Ground state of 6 logarithmic charges on the half-line x > −6 beside 2 fixed charges

6 classical unit charges move on the half-line x > −6, with the pair energy −ln|x − x′|. Each also has the energy U(x) = x − 2 ln|x + 6| − 3 ln|x|, from a uniform field, a charge 2 fixed at −6 and a charge 3 fixed at 0. Find the lowest energy E₀, and how many charges lie on each side of 0.

Bounds, including the cost of any other n, are rounded outwards (lower ones down, upper ones up). Gaps come from the printed bounds.

With the order fixed, and the number n of charges left of 0, every term is convex, so the energy lies above its tangent plane and a stationary point is that sector's minimum. Following Stieltjes, let y = Π(x − x_i). The force on x_i from the other mobile charges is y″/(2y′), and must equal U′ = 1 − 2/(x + 6) − 3/x. So (x² + 6x)y″ + (−2x² − 2x + 36)y′ vanishes at all 6 zeros of y, and is a multiple of y. The leading power fixes the factor as −12x + λ, with λ still free.

Moving −12xy to the left leaves a tridiagonal eigenvalue problem for λ:
1 ↦ 12x
x ↦ 10x² − 2x + 36
x² ↦ 8x³ − 2x² + 84x
x³ ↦ 6x⁴ + 144x²
x⁴ ↦ 4x⁵ + 4x⁴ + 216x³
x⁵ ↦ 2x⁶ + 10x⁵ + 300x⁴
x⁶ ↦ 18x⁶ + 396x⁵
The leading minors of λ minus this matrix, by the three-term recursion, are
λ
λ² + 2λ − 432
λ³ + 4λ² − 1268λ − 864
λ⁴ + 4λ³ − 2420λ² − 3168λ + 497664
λ⁵ − 3732λ³ + 1328λ² + 2153664λ − 870912
λ⁶ − 10λ⁵ − 4932λ⁴ + 33848λ³ + 5044384λ² − 18605952λ − 588487680
λ⁷ − 28λ⁶ − 5544λ⁵ + 122624λ⁴ + 7390864λ³ − 110456640λ² − 1959282432λ + 11282540544

The last has 7 real roots. Each gives a y with a different n, as isolating its zeros in interval arithmetic shows, so every sector is covered. Σx and E use the unrounded zeros.
λ | Σx | zeros | n | E, at least
−59.062 | 38.531 | 1.378, 2.737, 4.485, 6.715, 9.603, 13.613 | 0 | −42.8566
−36.447 | 27.223 | −5.039, 1.796, 3.52, 5.731, 8.607, 12.608 | 1 | −54.2700
−15.228 | 16.614 | −5.308, −4.266, 2.426, 4.66, 7.546, 11.556 | 2 | −61.8428
4.881 | 6.559 | −5.446, −4.667, −3.503, 3.394, 6.363, 10.418 | 3 | −65.9574
24.451 | −3.226 | −5.534, −4.895, −3.999, −2.79, 4.892, 9.1 | 4 | −66.816032
44.281 | −13.14 | −5.597, −5.053, −4.308, −3.354, −2.177, 7.35 | 5 | −64.4386
65.123 | −23.561 | −5.647, −5.175, −4.535, −3.732, −2.778, −1.694 | 6 | −58.6223
Each sector attains its E, so −66.816032 ≤ E₀ ≤ −66.816031, with n = 4. Any other n costs at least 0.85 more. For n = 4, y ≈ x⁶ + 3.226x⁵ − 87.35x⁴ − 459.0x³ + 955.4x² + 9137x + 13452.

Cluster bounds, for comparison. Averaging over all subsets of m charges, E is 30/(m(m − 1)) times the mean energy of a subset in the weaker field tU, with t = (m − 1)/5. The same equation gives a subset's minimum. The last column is the gap per pair, relative to the unit coupling.
m | t | best positions | minimum | factor | lower bound | gap
2 | 1/5 | −5.008, 6.989 | −5.24411 | 15 | −78.662 | 79%
3 | 2/5 | −5.35, −3.453, 7.219 | −14.51303 | 5 | −72.566 | 38%
4 | 3/5 | −5.335, −3.892, 4.105, 9.419 | −27.56534 | 5/2 | −68.914 | 14%
5 | 4/5 | −5.462, −4.572, −3.214, 4.569, 9.235 | −45.35407 | 3/2 | −68.032 | 8.1%